Cutting a C₁₁H₁₁ anion with one pentagon into fragments: lower bounds in the Hubbard model

The neutral parent is C₁₁H₁₁, with the SMILES [CH2]C1=C(C(=C)C=C)C(=C)C=C1. Its 11 carbons, numbered in that order, have one π orbital each, and the 11 bonds are 1–2–3–4–5, 6–7, 8–9, 10–11, 2–11, 3–8, 4–6 and 8–10. The Hamiltonian is H = −t Σ hᵢⱼ + U Σ nᵢ↑nᵢ↓, where hᵢⱼ = Σσ (c†ᵢσ cⱼσ + h.c.) hops along a bond. Here t = 1 and U = 6, so energies are in units of t.

We bound E₀, the lowest energy of this finite lattice model with 12 π electrons, using interacting pieces of at most six atoms.

Bounds are rounded outwards (lower ones down, upper ones up, after a tiny safety margin that can shift even round values). Gaps and percentages come from the printed numbers.

From above, the best determinant found, which breaks spin symmetry with |n↑ − n↓| up to 0.94, gives 1.458 and a Lanczos vector of spin 0 over 213,444 determinants gives E₀ ≤ −0.129, with a hopping energy of −9.16. For a lower bound, put xᵢ = nᵢ − 1 and qᵢ = xᵢ²/2. Since Σxᵢ = 1, the on-site terms equal 6Σqᵢ + 3, and any multiple μ(Σxᵢ − 1) can be subtracted. If H is cut into pieces, E₀ is at least the sum of their lowest eigenvalues, each taken over all electron numbers N and spins S (Anderson's bound).

Start with the bonds. Each term is shared equally among those of the 11 pieces that contain it. Here μ = 3, which leaves a constant of 6. Like pieces share a row.

piece | how many | N, S | energy ≥
−h₁₂ + 6q₁ + 2q₂ − 3x₁ − x₂ | 3 | 3, 1/2 | −1.001
−h₂₃ + 2(q₂ + q₃) − (x₂ + x₃) | 3 | 2, 0 | −1.237
−h₂,₁₁ + 2q₂ + 3q₁₁ − x₂ − (3/2)x₁₁ | 3 | 2, 0 | −1.125
−h₆₇ + 3q₆ + 6q₇ − (3/2)x₆ − 3x₇ | 1 | 3, 1/2 | −1.001
−h₁₀,₁₁ + 3(q₁₀ + q₁₁) − (3/2)(x₁₀ + x₁₁) | 1 | 2, 0 or 3, 1/2 | −1.001

So E₀ ≥ 6 − 3×1.001 − 3×1.237 − 3×1.125 − 1.001 − 1.001 = −6.091. The pieces' ground states disagree: ⟨q₂⟩ is 0.122 in {2, 11} but 0.250 in {1, 2} (the symmetry-averaged trial state has 0.133). Moving a little of a term to the piece where it contributes the higher energy raises the sum.

The next table tunes the shares, then adds a free-electron piece that spans the whole graph (its minimum is −Σ|one-electron levels|), and then lets overlapping pieces trade terms Sᵢ·Sⱼ, xᵢxⱼ and longer hops that cancel in the sum. Each entry has its own tuned μ. A piece that lies inside a larger one is dropped. A linking piece is a bond that those rings miss, with its neighbours if that makes at most six.

pieces | how many | atoms in each | equal | tuned | free piece | trades | gap/hopping energy | seconds
bonds | 11 | 2 | −5.957 | −5.831 | −3.987 | −3.987 | 42% | 2.0
stars (an atom and its neighbours) | 7 | 3–4 | −1.664 | −1.018 | −1.018 | −1.008 | 9.6% | 2.6
connected triples | 15 | 3 | −2.733 | −2.118 | −2.078 | −1.988 | 20% | 3.7
pentagons with linking pieces | 5 | 4–6 | −1.574 | −0.722 | −0.722 | −0.625 | 5.4% | 13
connected sets of four | 23 | 4 | −2.561 | −0.916 | −0.916 | −0.784 | 7.2% | 16
bonds with all their neighbours | 7 | 4–6 | −1.438 | −0.541 | −0.541 | −0.423 | 3.2% | 23

For the bonds with all their neighbours, the three steps remove 69%, 0% and 9% of the equal shares' gap.

Here is a whole certificate on the bonds with all their neighbours, with the shares from the column “tuned” rounded. Here μ = 1.76, which leaves a constant of 4.76. Copies are images under the symmetry (1↔9, 2↔8, 10↔11). A piece's slack is its mean in the symmetry-averaged trial state less its bound.

piece | copies | N, S | energy ≥ | slack
−0.14h₁₂ − 0.21h₂₃ − 0.09h₂,₁₁ − 0.11h₃₄ − 0.1h₃₈ + 0.82q₁ + 0.9(q₂ + q₃) + 0.2(q₄ + q₁₁) + 0.18q₈ − 0.26x₁ − 0.29(x₂ + x₃) − 0.05x₄ − 0.04x₈ − 0.06x₁₁ | 2 | 7, 1/2 | −0.334 | 0.045
−0.86h₁₂ − 0.59h₂₃ − 0.91h₂,₁₁ − 0.5h₁₀,₁₁ + 5.18q₁ + 4.74q₂ + 1.07q₃ + 1.35q₁₀ + 4.43q₁₁ − 1.5x₁ − 1.39x₂ − 0.28x₃ − 0.56x₁₀ − 1.14x₁₁ | 2 | 5, 1/2 | −1.378 | 0.106
−0.1(h₂₃ + h₃₈) − 0.21h₃₄ − 0.14h₄₅ − 0.06h₄₆ + 0.18(q₂ + q₈) + 0.88q₃ + 0.86q₄ + 0.81q₅ + 0.1q₆ − 0.04(x₂ + x₈) − 0.28x₃ − 0.27x₄ − 0.25x₅ − 0.03x₆ | 1 | 7, 1/2 | −0.315 | 0.049
0.02(q₁₀ + q₁₁) | 1 | 2, 0 or 2, 1 | −0.001 | 0.005
−0.57h₃₄ − 0.86h₄₅ − 0.94h₄₆ − h₆₇ + 1.18q₃ + 4.74q₄ + 5.19q₅ + 5.9q₆ + 6q₇ − 0.34x₃ − 1.39x₄ − 1.51x₅ − 1.73x₆ − 1.76x₇ | 1 | 5, 1/2 | −1.578 | 0.074

So E₀ ≥ 4.76 − 2×0.334 − 2×1.378 − 0.315 − 0.001 − 1.578 = −0.558. The slacks of all copies add up to 0.430, which is this certificate's gap up to rounding, and 49% of that lies in the piece on {1, 2, 3, 10, 11} and its image. The best entry in the table of all the cuts gives −0.423 ≤ E₀ ≤ −0.129.